A ladder of bounds on the lowest ¹Σ⁺, ³Σ⁺ and ³Π levels of BeLiHe⁷⁺ (line with spacings R and 2R, R = 0.8 bohr)

Two electrons move in the continuum around fixed nuclei: Be, He and Li lie on a line in that order, with spacings R and 2R, where R = 0.8. In atomic units Ĥ = h₁ + h₂ + 1/r₁₂, with h = −∇²/2 − 4/r_Be − 2/r_He − 3/r_Li. Energies omit the nuclear repulsion, 8/0.8 + 6/1.6 + 12/2.4 = 18.75. The point group is C∞v, of whose rotations about the z axis only multiples of 45° are used to sort the states. In each of the sectors ¹Σ⁺ (totally symmetric), ³Σ⁺ and ³Π (transforming like x), the levels are E₀ ≤ E₁ ≤ …, with each multiplet counted once. Enclose E₀.

Bounds are rounded outwards (lower ones and ρ down, upper ones up). Percentage gaps come from the printed numbers.

The simplest bound unites the centres. With the hydrogen-like g_A = −∇²/2 − 9/r_A, h = (4/9)g_Be + (2/9)g_He + (1/3)g_Li, so dropping the repulsion and filling each g's shells gives at least −81 for singlets (1s²) and −50.625 for triplets (1s 2s). The states of h below −2.63 are counted by the eigenvalues above 1 of its Birman–Schwinger kernel. Expanding that in 1518 Sturmians, with a bound on the rest, shows that eigenvalue number 18 is at most 0.965, so there are only 17: 7×σ + 4×π + δ. Gaussian orbitals |i⟩ approximate those, and 3×σ + 2×π more allow for correlation. Bounds on their residuals prove h ≥ Σ eᵢ|i⟩⟨i| − 2.63(1 − P), where P projects on all 24. These are the main ones used below, with their radius about the centre of charge, their mean inverse distance from each kind of centre (which shows where they sit) and their e:

orbital | √⟨r²⟩ | ⟨1/r_Be⟩ | ⟨1/r_He⟩ | ⟨1/r_Li⟩ | e
1σ | 1.00 | 3.87 | 1.42 | 0.43 | −11.904
2σ | 1.20 | 0.82 | 1.31 | 1.96 | −7.661
3σ | 1.14 | 1.11 | 1.74 | 1.66 | −7.111
1π | 1.24 | 1.13 | 1.07 | 0.48 | −5.162
4σ | 1.7 | 1.04 | 0.86 | 0.48 | −4.443
2π | 1.6 | 0.64 | 0.70 | 0.78 | −3.870
5σ | 1.4 | 0.91 | 0.93 | 0.97 | −3.791
3π | 2.1 | 0.62 | 0.67 | 0.55 | −2.909
4π | 2.3 | 0.58 | 0.55 | 0.50 | −2.729

¹Σ⁺ has 10·11/2 (σ⊗σ) + 6·7/2 (π⊗π) + 1·2/2 (δ⊗δ) = 77 configurations. ³Σ⁺ has 10·9/2 (σ⊗σ) + 6·5/2 (π⊗π) = 60 configurations. ³Π has 10·6 (σ⊗π) + 6·1 (π⊗δ) = 66 configurations. Without repulsion a configuration has its bare energy, the sum of its e. A state with an electron outside P is only known to lie above −11.904 − 2.63 = −14.534, a ceiling on every bound from these orbitals. Bazley's projection restores part of the repulsion: by Cauchy–Schwarz, 1/r₁₂ is at least the operator that is (Q r₁₂ Q)⁻¹ on a set Q of configurations and 0 elsewhere, so that replacement lowers every level.

Alone in Q, a configuration is lifted by 1/⟨r₁₂⟩, which is less than its true ⟨1/r₁₂⟩, while the others stay at their bare energies. The lowest few are:

sector | configuration | bare | ⟨r₁₂⟩ | bare + 1/⟨r₁₂⟩ | ⟨1/r₁₂⟩
¹Σ⁺ | (1σ)² | −11.904 − 11.904 = −23.808 | 0.5647 | −22.04 | 2.42
¹Σ⁺ | 1σ 2σ | −11.904 − 7.661 = −19.565 | 1.756 | −19.00 | 0.849
¹Σ⁺ | 1σ 3σ | −11.904 − 7.111 = −19.015 | 1.476 | −18.34 | 1.15
¹Σ⁺ | 1σ 4σ | −11.904 − 4.443 = −16.347 | 1.364 | −15.61 | 1.03
³Σ⁺ | 1σ 2σ | −11.904 − 7.661 = −19.565 | 1.812 | −19.01 | 0.688
³Σ⁺ | 1σ 3σ | −11.904 − 7.111 = −19.015 | 1.568 | −18.38 | 0.856
³Σ⁺ | 1σ 4σ | −11.904 − 4.443 = −16.347 | 1.399 | −15.63 | 0.861
³Σ⁺ | 1σ 5σ | −11.904 − 3.791 = −15.695 | 1.723 | −15.11 | 0.735
³Π | 1σ 1π | −11.904 − 5.162 = −17.066 | 1.176 | −16.22 | 1.01
³Π | 1σ 2π | −11.904 − 3.870 = −15.774 | 1.996 | −15.27 | 0.615
³Π | 1σ 3π | −11.904 − 2.909 = −14.813 | 2.067 | −14.33 | 0.614
³Π | 1σ 4π | −11.904 − 2.729 = −14.633 | 2.285 | −14.20 | 0.544

With Q made of all configurations of the lowest orbitals (16 s in all), each sector's first two levels are bounded as follows:

orbitals | size of Q in ¹Σ⁺ | E₀ ≥ | E₁ ≥ | size of Q in ³Σ⁺ | E₀ ≥ | E₁ ≥ | size of Q in ³Π | E₀ ≥ | E₁ ≥
1 | 1 | −22.038 | −19.565 | 0 | −19.565 | −19.015 | 0 | −17.066 | −15.774
2 | 3 | −22.024 | −19.015 | 1 | −19.015 | −19.014 | 0 | −17.066 | −15.774
3 | 6 | −21.982 | −18.987 | 3 | −19.009 | −18.187 | 0 | −17.066 | −15.774
5 | 7 | −21.975 | −18.987 | 3 | −19.009 | −18.187 | 3 | −16.216 | −15.774
8 | 13 | −21.946 | −18.986 | 7 | −19.007 | −18.169 | 8 | −16.194 | −15.241
12 | 25 | −21.920 | −18.983 | 16 | −19.005 | −18.142 | 14 | −16.191 | −15.240
17 | 39 | −21.915 | −18.983 | 27 | −19.004 | −18.139 | 32 | −16.172 | −15.220
19 | 56 | −21.802 | −18.981 | 42 | −19.003 | −18.118 | 40 | −16.168 | −15.219
24 | 77 | −21.755 | −18.978 | 60 | −19.001 | −18.099 | 66 | −16.133 | −15.193

For a normalized ψ of K symmetrized correlated Gaussians, λ = ⟨Ĥ⟩ is an upper bound and r = (Ĥ − λ)ψ is the residual. If λ < ρ ≤ E₁, then (Ĥ − E₀)(Ĥ − ρ) ≥ 0, which gives Temple's E₀ ≥ λ − ‖r‖²/(ρ − λ). Even with half its kinetic energy, h is certified to stay above −23. So with T the electrons' kinetic energy and any s > 0, Ĥ + c ≥ (T + s)/2 for c = 46 + s/2. Dividing the product by Ĥ + c discounts the residual's short wavelengths, and gives the weighted bound E₀ ≥ λ − μ(ρ + c)/(ρ − λ) for a certified μ ≥ 2⟨r|(T + s)⁻¹|r⟩. Both norms are rounded up far enough to cover the rounding of λ.

¹Σ⁺ has ρ = −18.978, s = 10 and c = 51:

K | λ | ‖r‖² | μ | Temple's bound | weighted bound | seconds
4 | −21.350 | 81.2 | 0.332 | −55.6 | −25.832 | 0.2
8 | −21.485 | 42.5 | 0.0949 | −38.5 | −22.698 | 0.5
16 | −21.523 | 28.8 | 0.0218 | −32.9 | −21.798 | 1
32 | −21.5314 | 12.3 | 0.00284 | −26.35 | −21.5671 | 2.3
64 | −21.53249 | 4.73 | 0.000336 | −23.39 | −21.53671 | 5.2
128 | −21.532620 | 1.99 | 2.45×10⁻⁵ | −22.312 | −21.532928 | 13
256 | −21.5326283 | 0.982 | 2.56×10⁻⁶ | −21.918 | −21.5326604 | 43

In the last row ρ − λ = 2.5546283, so the weighted bound subtracts 2.56×10⁻⁶·32.022/2.5546283 ≤ 0.0000321.

³Σ⁺ has ρ = −18.099, s = 10 and c = 51:

K | λ | ‖r‖² | μ | Temple's bound | weighted bound | seconds
4 | −18.645 | 73.6 | 0.461 | −153.5 | −46.425 | 0.1
8 | −18.858 | 52.3 | 0.146 | −87.8 | −25.187 | 0.3
16 | −18.952 | 33.3 | 0.0587 | −58.0 | −21.217 | 0.7
32 | −18.978 | 19.2 | 0.0128 | −40.9 | −19.458 | 1.5
64 | −18.9835 | 7.96 | 0.00142 | −27.99 | −19.0364 | 4.0
128 | −18.98406 | 2.82 | 0.000116 | −22.18 | −18.98838 | 14
256 | −18.984106 | 0.973 | 9.72×10⁻⁶ | −20.09 | −18.984468 | 46

In the last row ρ − λ = 0.885106, so the weighted bound subtracts 9.72×10⁻⁶·32.901/0.885106 ≤ 0.000362.

³Π has ρ = −15.193, s = 10 and c = 51 (its Gaussians also reach ³Φ, which Bazley's bound puts above −14.534):

K | λ | ‖r‖² | μ | Temple's bound | weighted bound | seconds
4 | −15.925 | 50.0 | 0.229 | −84.3 | −27.127 | 0.2
8 | −16.043 | 33.1 | 0.0839 | −55.0 | −19.578 | 0.6
16 | −16.087 | 21.4 | 0.0278 | −40.1 | −17.201 | 1.3
32 | −16.099 | 10.4 | 0.00518 | −27.6 | −16.304 | 2.7
64 | −16.1020 | 5.31 | 0.000994 | −21.95 | −16.1412 | 6.2
128 | −16.10233 | 2.10 | 0.000211 | −18.42 | −16.11064 | 17
256 | −16.10240 | 1.94 | 5.13×10⁻⁵ | −18.24 | −16.10442 | 61

In the last row ρ − λ = 0.90940, so the weighted bound subtracts 5.13×10⁻⁵·35.807/0.90940 ≤ 0.00202.

Here are the lower bounds together. In brackets is each one's gap to the best upper bound, relative to the ionization energy (the ion's ground energy, from a separate trial function, less this level's upper bound: −11.894 + 21.532 = 9.638 for ¹Σ⁺, −11.894 + 18.984 = 7.090 for ³Σ⁺, −11.894 + 16.102 = 4.208 for ³Π).

method | ¹Σ⁺ | ³Σ⁺ | ³Π
united centres | −81 (617%) | −50.625 (446%) | −50.625 (820%)
bare | −23.808 (24%) | −19.565 (8.2%) | −17.066 (23%)
Bazley, one configuration | −22.038 (5.2%) | −19.015 (0.44%) | −16.216 (2.7%)
Bazley, 24 orbitals | −21.755 (2.3%) | −19.001 (0.24%) | −16.133 (0.73%)
Temple | −21.918 (4.0%) | −20.09 (16%) | −18.24 (51%)
weighted | −21.5326604 (0.00033%) | −18.984468 (0.0051%) | −16.10442 (0.048%)
E₀ ∈ | [−21.5326604, −21.5326283] | [−18.984468, −18.984106] | [−16.10442, −16.10240]

³Σ⁺ − ¹Σ⁺ is in [2.5481603, 2.5485544], and the first row whose bound on ³Σ⁺ proves that order is "bare". ³Π − ¹Σ⁺ is in [5.4282083, 5.4302604], and the first row whose bound on ³Π proves that order is "bare". Adding 18.75 for the centres puts ¹Σ⁺ above −2.783, at least 10.814 above separated ground-state Be²⁺ + Li³⁺ + He²⁺ (at most −(4 − 5/16)² ≤ −13.597, by a screened 1s² trial function). Adding 18.75 for the centres puts ³Σ⁺ above −0.235, at least 12.265 above separated ground-state Be³⁺ + Li²⁺ + He²⁺ (−8 − 9/2 = −12.5). The lowest triplet is ³Σ⁺, as the same methods give ³Π ≥ −16.10442 and at least −14.534 in every other sector. The last trial functions have these means, which are not bounds (Σ runs over the electrons, and equivalent centres are averaged):

state | kinetic energy | r₁₂ | 1/r₁₂ | Σ1/r_Be | Σ1/r_He | Σ1/r_Li
¹Σ⁺ | 13.211 | 0.645 | 2.094 | 7.061 | 2.970 | 0.884
³Σ⁺ | 11.933 | 2.20 | 0.499 | 4.401 | 2.215 | 3.128
³Π | 9.958 | 1.35 | 0.888 | 4.808 | 2.422 | 0.958